Order of two Bloch levels at X in a face-centred cubic lattice with space group Fm3̄m

A particle in the infinite continuum has H = −∇² + V, with

V = 0.6 C₁
C₁ = cos x cos y cos z

Lengths are in units of a/2π and energies of (2πħ/a)²/2m, for a cube of side a. Reciprocal vectors G = (h, j, l) have integer entries that are all even or all odd, and |G|² = h² + j² + l².

At Bloch vector k = (1, 0, 0), sector A is even under (x, y, z) → (−x, y, z), (x, −y, z) and (x, −z, −y). Sector B is even under (x, −z, −y) and (x, −y, z), and odd under (−x, y, z). Bound their lowest levels, E_A and E_B, and Δ = E_B − E_A.

Bounds and percentage ranges are rounded outwards (lower limits down, upper ones up). Percentages, and bounds on Δ for this V, come from the printed numbers.

Term by term, V ≥ v = −(0.6×1) = −0.6.

Sector A has symmetrized waves of kinetic energy 1, 2, 5, …, of which five are needed.

function | kinetic energy t | mean square
f₁ = cos x | 1 | 1/2
f₂ = cos y cos z | 2 | 1/4
f₃ = cos x cos 2y + cos x cos 2z | 5 | 1/2
f₄ = cos 2x cos y cos z | 6 | 1/8
f₅ = cos x cos 2y cos 2z | 9 | 1/8

C₁f₁ = (1/2) f₂ + (1/2) f₄
Vf₁ = 0.3 f₂ + 0.3 f₄
C₁f₂ = (1/4) f₁ + (1/4) f₃ + (1/4) f₅
Vf₂ = 0.15 f₁ + 0.15 f₃ + 0.15 f₅

So f₁ has energy θ = 1, and squared couplings (after normalization) w₂ = 0.3²/2 = 0.045 and w₄ = 0.3²/4 = 0.0225. Orthogonal to f₁ and f₂, H ≥ t + v ≥ 5 − 0.6 = 4.4. So E = 0.9514 is a lower bound if the Schur complement of H − E on f₁ and f₂ is nonnegative. Each other function lowers that by at most the product of its couplings over t + v − E, which leaves 1/2 × [[a, b], [b, c]], with
a = 0.0486 − 0.0225/4.4486 ≥ 0.04354
c = 0.5243 − 0.0225/3.4486 − 0.005625/7.4486 ≥ 0.51702
b = 0.15
As a > 0 and ac ≥ b², E_A ≥ 0.9514. From above, f₁ + u f₂ has energy (1 + 0.3 u + u²)/(1 + 0.5 u²), and u = −0.29 gives E_A ≤ 0.9569.

Sector B starts at t = 1, 5, 6, …, of which seven are needed.

function | t | mean square
g₁ = sin x | 1 | 1/2
g₂ = sin x cos 2y + sin x cos 2z | 5 | 1/2
g₃ = sin 2x cos y cos z | 6 | 1/8
g₄ = sin 3x | 9 | 1/2
g₅ = sin x cos 2y cos 2z | 9 | 1/8
g₆ = sin 3x cos 2y + sin 3x cos 2z | 13 | 1/2
g₇ = sin 3x cos 2y cos 2z | 17 | 1/8

C₁g₁ = (1/2) g₃
Vg₁ = 0.3 g₃
C₁g₃ = (1/8) g₁ + (1/8) g₂ + (1/8) g₄ + (1/8) g₅ + (1/8) g₆ + (1/8) g₇
Vg₃ = 0.075 g₁ + 0.075 g₂ + 0.075 g₄ + 0.075 g₅ + 0.075 g₆ + 0.075 g₇

Here θ = 1, and w₃ = 0.3²/4 = 0.0225. Keeping g₁ and g₃, with E = 0.9954 below 5 − 0.6:
a = 0.0046
c = 1.25115 − 0.005625/3.4046 − (9/1280)/7.4046 − 0.005625/11.4046 − (9/6400)/15.4046 ≥ 1.24796
b = 0.075
As a > 0 and ac ≥ b², E_B ≥ 0.9954. From above, g₁ + u g₃ has energy (1 + 0.15 u + 1.5 u²)/(1 + 0.25 u²), and u = −0.06 gives E_B ≤ 0.9956.

So far 0.0385 ≤ Δ ≤ 0.0442, which already puts A lower. Now let P project on a sector's n functions of least kinetic energy, listed above or not. Ritz's upper bound ignores the rest. Schur's lower bound keeps the couplings to them, but lowers V to −0.6 among them. Aronszajn's lowers W = V + 0.6 ≥ 0 to WP(PWP)⁻¹PW, and also bounds the second level, which Temple's inequality needs.

sector | n | Ritz (upper) | Schur | Aronszajn | Temple | (upper − best lower)/splitting | time
A | 1 | 1.000 | 0.904 | 0.915 | 0.877 | 195% | 3 ms
A | 3 | 0.9565 | 0.9513 | 0.9515 | 0.9353 | 11% | 4 ms
A | 7 | 0.9519691 | 0.9519668 | 0.9519668 | 0.9519439 | 0.0053% | 4 ms
A | 17 | 0.95196691 | 0.95196690 | 0.95196690 | 0.95196690 | 2.3×10⁻⁵% | 5 ms
B | 1 | 1.0000 | 0.9948 | 0.9949 | 0.9933 | 12% | 4 ms
B | 3 | 0.9954990 | 0.9954934 | 0.9954935 | 0.9954862 | 0.013% | 3 ms
B | 7 | 0.99549414 | 0.99549380 | 0.99549380 | 0.99549285 | 0.00078% | 4 ms

Hence 0.04352689 ≤ Δ ≤ 0.04352724, and A is lower. Among all the levels at this k (uncertified), E_A is band 1 and E_B is band 2.

First-order perturbation theory gives Δ = 0, missing the splitting. Second order gives 1 − 0.045/1 − 0.0225/5 ≈ 0.950500 for A, which is provably too low, by about 3.4% of |Δ|. For B it gives 1 − 0.0225/5 ≈ 0.995500, which is provably too high, by 0.013% to 0.015% of |Δ|.

With λV in place of V, the two unrounded second-order sums predict Δ ≈ 0.045 λ².

λ | predicted | certified Δ
−1 | 0.0450 | [0.0435, 0.0436]
0.25 | 0.00281 | [0.00280, 0.00281]
0.5 | 0.0113 | [0.0111, 0.0112]
1 | 0.0450 | [0.0435, 0.0436]
2 | 0.180 | [0.160, 0.161]
4 | 0.720 | [0.520, 0.521]